Effective mass along ∇x from the ground state's density, in a tetragonal lattice with space group P4/mcc

In the infinite continuum, H = −∇² + (∇²√ρ)/√ρ has ground state √ρ, where

ρ = 1 − 0.15 C₁ − 0.4 C₂
C₁ = cos x + cos y
C₂ = sin 2x sin y cos z − sin x sin 2y cos z

The coordinates are the phases of the reciprocal basis vectors, in which ∇² = ∂x² + ∂y² + 0.25∂z². For small k along ∇x the lowest band is φ|k|². Bound φ = m/m*, which is also a mean-field condensate's superfluid fraction at this density.

Bounds and percentage ranges are rounded outwards (lower limits down, upper ones up). Percentages come from the printed numbers.

For periodic u, the state √ρ exp(iκ(x + u)) has energy κ²J, where J = ⟨ρ|∇(x + u)|²⟩ is a mean over the cell. The best u is exact to order κ², so φ = min J. Subdividing the cell proves 0.37 ≤ ρ ≤ 1.63, so φ ≥ 0.37. By Cauchy–Schwarz, any conserved current also gives a lower bound. A uniform one gives φ ≥ 1/⟨1/ρ⟩ ≥ 0.93, and straight streamlines (Leggett) the mean of each line's harmonic mean, φ ≥ 0.94. At fixed x, ρ averages to 1 − 0.15 cos x, so the best u(x) gives the harmonic mean of that, φ ≤ 0.989.

Any u has a residual r = ∇·ρ∇(x + u), and correcting it would lower J by exactly ⟨r (−∇·ρ∇)⁻¹ r⟩. Replacing ρ there by its extremes puts the minimum between J − R/0.37 and J − R/1.63, where R = ⟨r (−∇²)⁻¹ r⟩. These 24 waves are needed, with −∇²f = tf:

wave | t | mean square
f₁ = sin x | 1 | 1/2
f₂ = cos 2x sin y cos z | 5.25 | 1/8
f₃ = cos x sin 2y cos z | 5.25 | 1/8
f₄ = sin x cos y | 2 | 1/4
f₅ = cos x sin y cos z | 2.25 | 1/8
f₆ = sin x cos y cos 2z | 3 | 1/8
f₇ = sin 2x | 4 | 1/2
f₈ = sin 2y cos z | 4.25 | 1/4
f₉ = sin 2x cos 2z | 5 | 1/4
f₁₀ = cos 2x sin 2y cos z | 8.25 | 1/8
f₁₁ = sin 3x cos y | 10 | 1/4
f₁₂ = sin x cos 3y | 10 | 1/4
f₁₃ = cos 3x sin y cos z | 10.25 | 1/8
f₁₄ = cos x sin 3y cos z | 10.25 | 1/8
f₁₅ = sin 3x cos y cos 2z | 11 | 1/8
f₁₆ = sin x cos 3y cos 2z | 11 | 1/8
f₁₇ = sin 4x | 16 | 1/2
f₁₈ = sin 4x cos 2z | 17 | 1/4
f₁₉ = sin 3x cos 3y | 18 | 1/4
f₂₀ = sin 3x cos 3y cos 2z | 19 | 1/8
f₂₁ = sin 4x cos 2y | 20 | 1/4
f₂₂ = sin 2x cos 4y | 20 | 1/4
f₂₃ = sin 4x cos 2y cos 2z | 21 | 1/8
f₂₄ = sin 2x cos 4y cos 2z | 21 | 1/8

∇x·∇C₁ = −f₁ and ∇x·∇C₂ = 2 f₂ − f₃. So u = 0 has r = 0.15 f₁ − 0.8 f₂ + 0.4 f₃ and R = 0.15²×(1/2)/1 + 0.8²×(1/8)/5.25 + 0.4²×(1/8)/5.25 ≈ 0.03030, giving 0.918 ≤ φ ≤ 0.982, which gains nothing from below. Next vary u in f₁, f₂ and f₃.

−∇·(C₁∇f₁) = f₄ + f₇
−∇·(C₂∇f₁) = −(1/2) f₅ + f₁₀ − (3/2) f₁₃
−∇·(C₁∇f₂) = (13/8) f₅ + (25/8) f₁₀ + (29/8) f₁₃
−∇·(C₂∇f₂) = (1/8) f₄ + (3/16) f₆ − (5/8) f₁₁ − (5/8) f₁₂ − (11/16) f₁₅ − (11/16) f₁₆ + f₁₇ + (17/16) f₁₈ + (9/8) f₁₉ + (19/16) f₂₀ − (5/4) f₂₁ − (21/16) f₂₃
−∇·(C₁∇f₃) = (13/8) f₅ + (17/8) f₈ + (25/8) f₁₀ + (29/8) f₁₄
−∇·(C₂∇f₃) = (1/8) f₄ + (3/16) f₆ − (1/4) f₇ − (5/16) f₉ + (5/8) f₁₁ − (5/8) f₁₂ + (11/16) f₁₅ − (11/16) f₁₆ − (9/8) f₁₉ − (19/16) f₂₀ + (5/4) f₂₂ + (21/16) f₂₄

With coefficients c₁, c₂ and c₃, J = 1 − 0.15 c₁ + 0.2 c₂ − 0.1 c₃ + 0.5 c₁² + 0.65625 c₂² + 0.65625 c₃². Near its minimum, u = 0.15 f₁ − 0.15 f₂ + 0.08 f₃ has J ≈ 0.96972 and
r = −0.0125 f₂ − 0.02 f₃ + 0.019 f₄ − 0.0470625 f₅ − 0.00525 f₆ + 0.0145 f₇ + 0.0255 f₈ − 0.01 f₉ + 0.0271875 f₁₀ + 0.0575 f₁₁ + 0.0175 f₁₂ − 0.1715625 f₁₃ + 0.0435 f₁₄ + 0.06325 f₁₅ + 0.01925 f₁₆ − 0.06 f₁₇ − 0.06375 f₁₈ − 0.1035 f₁₉ − 0.10925 f₂₀ + 0.075 f₂₁ + 0.04 f₂₂ + 0.07875 f₂₃ + 0.042 f₂₄.
Then R ≈ 0.00132 (its largest parts being 27% from f₁₃, 11% from f₁₉ and 9.3% from f₅), so 0.9661 ≤ φ ≤ 0.9690. The best u has the symmetry of ∇x·∇ρ, and all such waves up to a cutoff give:

symmetrized waves in u | J ≤ | φ ≥ | φ ≤ | width/(1 − φ) | time
16 with t ≤ 5.25 | 0.9695 | 0.9665 | 0.9688 | 7.2% | 5 ms
36 with t ≤ 10 | 0.9694 | 0.9666 | 0.9688 | 6.9% | 1 ms
83 with t ≤ 17.25 | 0.96871 | 0.96758 | 0.96845 | 2.7% | 1 ms
187 with t ≤ 30 | 0.968256 | 0.968185 | 0.968240 | 0.17% | 7 ms
417 with t ≤ 52.25 | 0.9682277 | 0.9682201 | 0.9682260 | 0.019% | 17 ms

So 1.0328167 ≤ m*/m ≤ 1.0328231. Second order in ρ − 1 gives 1 − 0.03030, which is provably too high, by 4.6% to 4.7% of 1 − φ. Along ∇z, φ lies in [0.9980, 0.9981], so that direction is lighter.

Changing the modulation gives:

ρ | second order | certified φ
1 − 0.075 C₁ − 0.2 C₂ | 0.9924 | [0.9923, 0.9924]
1 − 0.4 C₂ | 0.9810 | [0.9801, 0.9802]
1 − 0.15 C₁ | 0.9888 | [0.9886, 0.9887]